Three lower bounds compared for a linear rotor in an axial field

(a) A linear rotor has H = L² + V with V = −(1/4) cos θ + 2 cos³θ, in units of its rotational constant. E₀ is its lowest energy. Bound E₀ by a solvable potential, by a factorization and by Temple's inequality.
(b) As in (a), with V = −4 cos θ + 2 cos³θ.

Bounds are rounded outwards (lower ones down, upper ones up), and energy variances are rounded up. Gaps, percentages and ratios of misses come from the rounded numbers as printed.

(a) The ground state has no node, so work among functions of θ alone. Here ∇²ψ = ψ″ + ψ′ cot θ, with weight sin θ. With c = cos θ ∈ [−1, 1], V = 2c³ − c/4.

Without V, level n is n(n + 1). Since
  V + 7/4 = 2c³ − c/4 + 7/4 = (c + 1)[2(c − 1/2)² + 5/4] ≥ 0
min–max gives E₀ ≥ −7/4.

For real W(θ), integrating ‖ψ′ + Wψ‖² by parts gives H = A†A + U, with A = d/dθ + W and U = V + div W − W², where div W = W′ + W cot θ. As A†A ≥ 0, E₀ ≥ inf U, and a number lies under U if the difference can be written with no negative term. With W = ac sin θ, U = a²c⁴ + 2c³ + (3a − a²)c² − c/4 − a, and inf U is largest near a = 0.580. For W = (2c/3) sin θ,
  div W = 2c² − 2/3 and W² = 4c²/9 − 4c⁴/9
  U = 4c⁴/9 + 2c³ + 14c²/9 − c/4 − 2/3
  U + 3/4 = 4c⁴/9 + 2c³ + 14c²/9 − c/4 + 1/12 = (c − 1/12)²[(c + 1)(4c/9 + 44/27) + 29/108] + (101c/1944 + 1091/15552) ≥ 0
so E₀ ≥ −3/4 = −0.75.

Let E₁ be the next level in this sector. Without V, level n is n(n + 1). Since
  V + 7/4 = 2c³ − c/4 + 7/4 = (c + 1)[2(c − 1/2)² + 5/4] ≥ 0
min–max gives E₁ ≥ 2 − 7/4 = 1/4. If E₁ ≥ ρ, then (H − E₀)(H − ρ) ≥ 0, so a state of mean energy η < ρ and variance σ² gives Temple's bounds η − σ²/(ρ − η) ≤ E₀ ≤ η.

For ψ = 1 − c/3, Hψ = −2c⁴/3 + 2c³ + c²/12 − 11c/12. Averaging over the normalized measure, ⟨cⁿ⁺²⟩/⟨cⁿ⟩ = (n + 1)/(n + 3) and odd moments vanish, so ⟨c²⟩ = 1/3, ⟨c⁴⟩ = 1/5, ⟨c⁶⟩ = 1/7 and ⟨c⁸⟩ = 1/9. Then
  ‖ψ‖² = ⟨c²/9 − 2c/3 + 1⟩ = 1/27 + 1 = 28/27
  (ψ, Hψ) = ⟨2c⁵/9 − 4c⁴/3 + 71c³/36 + 7c²/18 − 11c/12⟩ = −4/15 + 7/54 = −37/270
  ‖Hψ‖² = ⟨4c⁸/9 − 8c⁷/3 + 35c⁶/9 + 14c⁵/9 − 527c⁴/144 − 11c³/72 + 121c²/144⟩ = 4/81 + 5/9 − 527/720 + 121/432 = 62/405
so η = (−37/270)/(28/27) = −37/280 and σ² = (62/405)/(28/27) − (37/280)² < 0.131. Thus E₀ ≥ −37/280 − 0.131/(1/4 + 37/280) > −0.48.

So −0.48 ≤ E₀ ≤ −0.13, a gap of 22% of the zero-point energy (1.60). Numerically (uncertified) E₀ ≈ −0.155. On the same scale the lower bounds −1.75, −0.75 and −0.48 miss it by 100%, 37% and 20%, and the upper by 1.6%. Here Temple's inequality comes 0.595/0.325 ≈ 1.8 times closer than the factorization.

(b) With c = cos θ ∈ [−1, 1], V = 2c³ − 4c.

Without V, level n is n(n + 1). Since
  V + 11/5 = 2c³ − 4c + 11/5 = (c − 4/5)²(2c + 44/15) + (4/15)(c − 11/10)² ≥ 0
min–max gives E₀ ≥ −11/5.

With W = (bc² + a) sin θ, U = b²c⁶ + (2ab − b²)c⁴ + (4b + 2)c³ + (a² − 2ab)c² + (2a − 2b − 4)c − a², and inf U is largest near a = 0.942 and b = −0.484. For W = (19/20 − c²/2) sin θ,
  div W = 29c/10 − 2c³ and W² = −c⁶/4 + 6c⁴/5 − 741c²/400 + 361/400
  U = c⁶/4 − 6c⁴/5 + 741c²/400 − 11c/10 − 361/400
  U + 11/10 = (1 − c)[(c − 1/3)²[(c + 1)[(1 − c)(c/4 + 5/12) + 9/20] + 161/270] + (3397/97200 − 161c/32400)] ≥ 0
so E₀ ≥ −11/10 = −1.1.

Without V, level n is n(n + 1). Since
  V + 11/5 = 2c³ − 4c + 11/5 = (c − 4/5)²(2c + 44/15) + (4/15)(c − 11/10)² ≥ 0
min–max gives E₁ ≥ 2 − 11/5 = −1/5.

For ψ = 1 + 7c/6 + c²/3, (H + 1)ψ = 2c⁵/3 + 7c⁴/3 + 2c³/3 − 7c²/3 − c/2 + 1/3. Averaging over the normalized measure, ⟨cⁿ⁺²⟩/⟨cⁿ⟩ = (n + 1)/(n + 3) and odd moments vanish, so ⟨c²⟩ = 1/3, ⟨c⁴⟩ = 1/5, ⟨c⁶⟩ = 1/7, ⟨c⁸⟩ = 1/9 and ⟨c¹⁰⟩ = 1/11. Then
  ‖ψ‖² = ⟨c⁴/9 + 7c³/9 + 73c²/36 + 7c/3 + 1⟩ = 1/45 + 73/108 + 1 = 917/540
  (ψ, (H + 1)ψ) = ⟨2c⁷/9 + 14c⁶/9 + 65c⁵/18 + 7c⁴/3 − 20c³/9 − 101c²/36 − c/9 + 1/3⟩ = 2/9 + 7/15 − 101/108 + 1/3 = 47/540
  ‖(H + 1)ψ‖² = ⟨4c¹⁰/9 + 28c⁹/9 + 19c⁸/3 − 100c⁶/9 − 5c⁵ + 19c⁴/3 + 25c³/9 − 47c²/36 − c/3 + 1/9⟩ = 4/99 + 19/27 − 100/63 + 19/15 − 47/108 + 1/9 = 4133/41580
so η = −1 + (47/540)/(917/540) = −870/917 and σ² = (4133/41580)/(917/540) − (47/917)² < 0.056. Thus E₀ ≥ −870/917 − 0.056/(−1/5 + 870/917) > −1.0236.

So −1.0236 ≤ E₀ ≤ −0.9487, a gap of 6.1% of the zero-point energy (1.22). Numerically (uncertified) E₀ ≈ −0.95328. On the same scale the lower bounds −2.2000, −1.1000 and −1.0236 miss it by 102%, 12% and 5.8%, and the upper by 0.38%. Here Temple's inequality comes 0.14672/0.07032 ≈ 2.1 times closer than the factorization.